Contact forces on a line: energy bounds for AAB, ABB and AABB with masses 2 : 1

Particles on a continuous line, at zero total momentum, have H = Σpᵢ²/2mᵢ − Σgᵢⱼ δ(xᵢ − xⱼ), with ħ = 1, masses m_A = 2 and m_B = 1, and couplings g_AA = 1, g_AB = 4 and g_BB = 2. Like particles are bosons. Bound the bottom E of the spectrum of AAB, ABB and AABB, and test its stability.

Bounds given as decimals are rounded outwards (lower ones down, upper ones up), and decimal values of ε down. Percentages come from the printed numbers.

Pairs. If the kinetic energy is shared out as Σaᵢⱼpᵢⱼ², with pᵢⱼ conjugate to xᵢ − xⱼ, each attractive pair contributes at least −g²/4a. With μ the reduced mass, the naive a = 1/[2μ(N − 1)], for N particles, drops the pairs' overall motion, and Hall and Post's a = (mᵢ + mⱼ)/(2μΣm) does not. Their optimized version also mixes spectators' momenta into each pᵢⱼ (particles are numbered alphabetically). Percentages are gaps to the best upper bound, relative to its size.
For AAB, the attractive pairs AA and AB get a = (1/4, 3/8) and E ≥ −1 + 2 × (−32/3) = −67/3 (62%), or a = (2/5, 9/20) and E ≥ −5/8 + 2 × (−80/9) = −1325/72 (33%). With p₁₂ = (p₁ − p₂)/2 and p₁₃ = (p₁ − p₃)/2 − (1/24)p₂, the shares can be a = (0.1551, 0.5877), rounded down, and E ≥ −15.23 (10%).
For ABB, the attractive pairs AB and BB get a = (3/8, 1/2) and E ≥ 2 × (−32/3) − 2 = −70/3 (61%), or a = (9/16, 1/2) and E ≥ 2 × (−64/9) − 2 = −146/9 (12%). With p₁₂ = (p₁ − p₂)/2 + (2/9)p₃ and p₂₃ = (p₂ − p₃)/2, the shares can be a = (0.6124, 0.3610), rounded down, and E ≥ −15.84 (9.4%).
For AABB, the attractive pairs AA, AB and BB get a = (1/6, 1/4, 1/3) and E ≥ −3/2 + 4 × (−16) − 3 = −137/2 (97%), or a = (1/3, 3/8, 1/3) and E ≥ −3/4 + 4 × (−32/3) − 3 = −557/12 (33%). With p₁₂ = (p₁ − p₂)/2, p₁₃ = (p₁ − p₃)/2 + (1/26)p₂ + (7/52)p₄ and p₃₄ = (p₃ − p₄)/2, the shares can be a = (0.1088, 0.4590, 0.2605), rounded down, and E ≥ −41.00 (18%).

Orderings. Cut space into the orderings of the particles, and split each contact's g into shares y and y′ for the two orderings that meet there. In one ordering, give the particles numbers u that step up by y from left to right. Completing the squares |∂ᵢΨ + 2mᵢuᵢΨ|², with Σmu shifted to 0, absorbs those shares and leaves the energy ε = −2[Σmu² − (Σmu)²/Σm], so E ≥ min ε. One choice is y = g/2. Another is Barta's, 2mᵢuᵢ = −∂ᵢ ln ψ for ψ = exp(−Σκᵢⱼ|xᵢ − xⱼ|) with κ = μg, and then ε is ψ's local energy. Mirror images are counted together.
For AAB, κ = 1 (AA) and 8/3 (AB).
ordering | ε for y = g/2 | 2mu from ψ | its ε
AAB | −43/5 | −11/3, −5/3, 16/3 | −329/18
ABA | −32 | −11/3, 0, 11/3 | −121/18
Halving is limited by ABA, where u = (0, 2, 4) and E ≥ −2[36 − 10²/5] = −32 (132%). Barta's choice is limited by AAB, and gives E ≥ −329/18 (32%).
For ABB, κ = 8/3 (AB) and 1 (BB).
ordering | ε for y = g/2 | 2mu from ψ | its ε
ABB | −27/2 | −16/3, 5/3, 11/3 | −137/9
BAB | −16 | −11/3, 0, 11/3 | −121/9
Halving is limited by BAB, where u = (0, 2, 4) and E ≥ −2[24 − 8²/4] = −16 (10%). Barta's choice is limited by ABB, and gives E ≥ −137/9 (5.1%).
For AABB, κ = 1 (AA), 8/3 (AB) and 1 (BB).
ordering | ε for y = g/2 | 2mu from ψ | its ε
AABB | −65/3 | −19/3, −13/3, 13/3, 19/3 | −265/6
ABAB | −176/3 | −19/3, −1, 1, 19/3 | −185/6
ABBA | −51 | −19/3, −1, 1, 19/3 | −379/18
BAAB | −83/4 | −19/3, −1, 1, 19/3 | −731/18
Halving is limited by ABAB, where u = (0, 2, 4, 6) and E ≥ −2[72 − 16²/6] = −176/3 (68%). Barta's choice is limited by AABB, and gives E ≥ −265/6 (27%).

Best shares. Maximizing min ε, with y + y′ ≥ g at each contact, is a convex problem, whose solution is rounded here. The last column compares its multipliers with the orderings' probabilities in the best one-term trial state, each rounded so that they add up to 1. For AAB:
ordering | y | ε | probability
AAB | 0.5, 2.67 | −14.15 | 0.695 / 0.632
ABA | 1.33, 1.33 | −14.16 | 0.305 / 0.368
So E ≥ −14.16, and with six decimals in y, E ≥ −14.15 (2.5%, 0.05 s).
For ABB:
ordering | y | ε | probability
ABB | 2.097, 1 | −14.49 | 0.594 / 0.583
BAB | 1.903, 1.903 | −14.49 | 0.406 / 0.417
So E ≥ −14.49, and with six decimals in y, E ≥ −14.4876 (0.049%, 0.01 s).
For AABB:
ordering | y | ε | probability
AABB | 0.5, 2.801, 1 | −35.13 | 0.313 / 0.282
ABAB | 1.308, 1.199, 2.435 | −35.12 | 0.342 / 0.358
ABBA | 1.565, 1, 1.565 | −35.12 | 0.127 / 0.158
BAAB | 2.692, 0.5, 2.692 | −35.13 | 0.218 / 0.202
So E ≥ −35.13, and with six decimals in y, E ≥ −35.12 (0.86%, 0.02 s).

Upper bounds. The state exp(−Σ c × gap between neighbours) is continuous if each rate c depends only on the two groups that the gap separates, and an ordering then has weight Π1/c, as does its mirror image.
For AAB, ψ has c = 11/3 (A|AB) and 16/3 (B|AA), and the weighted mean of its ε gives E ≤ −13.41. Rates (4.2, 4.9) give −13.71, and a sum of six such terms gives −13.80 (0.2 s).
For ABB, ψ has c = 16/3 (A|BB) and 11/3 (B|AB), and the weighted mean of its ε gives E ≤ −275/19. Rates (5.3, 3.7) give −14.4780, and a sum of six such terms gives −14.4805 (0.1 s).
For AABB, ψ has c = 19/3 (A|ABB), 19/3 (B|AAB), 32/3 (AA|BB) and 22/3 (AB|AB), and the weighted mean of its ε gives E ≤ −2945/86. Rates (6.9, 6.1, 10, 7.9) give −34.66, and a sum of six such terms gives −34.82 (2.8 s).

Result. The same method bounds the fragments, whose energies are the break-up thresholds. For AAB, −14.15 ≤ E ≤ −13.80. The thresholds obey E(AB) ≥ −16/3 and E(AA) ≥ −1/2, so AAB is stable by at least 8.4. For ABB, −14.4876 ≤ E ≤ −14.4805. The thresholds obey E(AB) ≥ −16/3 and E(BB) ≥ −1, so ABB is stable by at least 9.1. For AABB, −35.12 ≤ E ≤ −34.82. The thresholds obey E(ABB) ≥ −14.49, E(AAB) ≥ −14.15, E(AB) + E(AB) ≥ −10.67 and E(BB) + E(AA) ≥ −1.50, so AABB is stable by at least 20.